Where the heavier nuclei go in HeH₄⁵⁺ as a piece of the face-centred cubic lattice

Sites 1–5 are fixed at (0,0,1), (1,0,0), (1,1,1), (2,0,1) and (3,1,1), in units of 1.8/√2. Arrangement I has He on 1; II has He on 2; III has He on 3; IV has He on 4; V has He on 5. The other sites hold protons. An electron in ℝ³ has H = −½Δ − Σ Zᵢ/rᵢ in atomic units, Zᵢ being the 5 charges and rᵢ its distances to them. How do I, II, III, IV and V rank by the ground energy E, and by E + U with the nuclear repulsion U?

Bounds are rounded outwards (lower ones down, upper ones up). Differences and the percentage come from the printed bounds.

First, each one's point group, its repulsion, and the upper bound from an atomic orbital exp(−Zᵢrᵢ) on the best site:
I (C₁): U = 8/1.8 + 3/√6.48 + 1/√9.72 + 2/√16.2 is in [6.44060, 6.44061]. Site 1 feels the potential 2/1.8 + 1/2.55 + 1/4.02 ≈ 1.75, and gives E ≤ −3.74.
II (C₁): U = 9/1.8 + 2/√6.48 + 2/√9.72 + 1/√16.2 is in [6.67562, 6.67563]. Site 2 feels the potential 3/1.8 + 1/3.12 ≈ 1.99, and gives E ≤ −3.98.
III (C₁): U = 9/1.8 + 3/√6.48 + 1/√9.72 + 1/√16.2 is in [6.74771, 6.74772]. Site 3 feels the potential 3/1.8 + 1/2.55 ≈ 2.06, and gives E ≤ −4.05.
IV (C₁): U = 9/1.8 + 3/√6.48 + 1/√9.72 + 1/√16.2 is in [6.74771, 6.74772]. Site 4 feels the potential 3/1.8 + 1/2.55 ≈ 2.06, and gives E ≤ −4.05.
V (C₁): U = 7/1.8 + 3/√6.48 + 2/√9.72 + 2/√16.2 is in [6.20580, 6.20581]. Site 5 feels the potential 1/1.8 + 1/2.55 + 1/3.12 + 1/4.02 ≈ 1.52, and gives E ≤ −3.51.

By Lieb's monotonicity theorem, E can't fall if none of the 10 distances shrinks. No matching of equal nuclei does that for any two of I, II, III, IV and V.

Write E = −k²/2. Relative to −½Δ + k²/2, each k/rᵢ has the eigenvalue 1/n on the nth shell of Sturmians (hydrogen orbitals with exponent k) about its site. Raising these to 1/(N+1) past shell N can only strengthen the attraction, and dropping them only weaken it, so finite matrices enclose E (Birman–Schwinger). The table has these enclosures, and how many of the 10 pairs they order.
N | I | II | III | IV | V | by E | by E+U | time
2 | [−5.57, −2.61] | [−5.58, −2.73] | [−5.58, −2.75] | [−5.58, −2.71] | [−5.57, −2.38] | 0 | 0 | 60 ms
4 | [−4.24, −3.45] | [−4.35, −3.69] | [−4.37, −3.77] | [−4.36, −3.76] | [−4.10, −3.20] | 0 | 0 | 0.1 s
6 | [−3.99, −3.68] | [−4.17, −3.94] | [−4.21, −4.02] | [−4.20, −4.01] | [−3.77, −3.43] | 5 | 0 | 0.4 s
9 | [−3.901, −3.801] | [−4.104, −4.031] | [−4.159, −4.096] | [−4.146, −4.081] | [−3.66, −3.54] | 7 | 0 | 5.5 s

N = 9 leaves open II/III, II/IV, III/IV in E, and I/II, I/III, I/IV, I/V, II/III, II/IV, II/V, III/IV, III/V, IV/V in E + U. The ground state is invariant under its point group, and the same shells give a floor ρ under the second invariant level. So an invariant Gaussian trial function with variance σ² has Temple's E ≥ ⟨H⟩ − σ²/(ρ − ⟨H⟩).
I: 565 functions (8.7 s) give E ≤ ⟨H⟩ ≤ −3.861527 and σ² ≤ 0.000105; with ρ = −3.11, E(I) ≥ −3.861527 − 0.000105/0.751527 ≥ −3.86167.
II: 565 functions (9.0 s) give E ≤ ⟨H⟩ ≤ −4.075364 and σ² ≤ 0.000115; with ρ = −3.01, E(II) ≥ −4.075364 − 0.000115/1.065364 ≥ −4.07548.
III: 565 functions (9.1 s) give E ≤ ⟨H⟩ ≤ −4.133791 and σ² ≤ 0.000125; with ρ = −2.97, E(III) ≥ −4.133791 − 0.000125/1.163791 ≥ −4.13390.
IV: 565 functions (8.8 s) give E ≤ ⟨H⟩ ≤ −4.120071 and σ² ≤ 0.000119; with ρ = −3.06, E(IV) ≥ −4.120071 − 0.000119/1.060071 ≥ −4.12019.
V: 565 functions (8.9 s) give E ≤ ⟨H⟩ ≤ −3.609608 and σ² ≤ 0.000101; with ρ = −3.15, E(V) ≥ −3.609608 − 0.000101/0.459608 ≥ −3.60983.

With the best bounds above, the differences in E are IV − III in [0.01360, 0.01383], II − IV in [0.04459, 0.04483], I − II in [0.21369, 0.21396] and V − I in [0.25169, 0.25207]. So III < IV < II < I < V. The widest enclosure is 0.042% of the least difference between III and V, 0.523961. The differences in E + U are V − I in [0.01688, 0.01728], II − V in [0.00393, 0.00430], III − II in [0.01354, 0.01379] and IV − III in [0.01359, 0.01384]. So I < V < II < III < IV. I beats V although its nuclei repel more.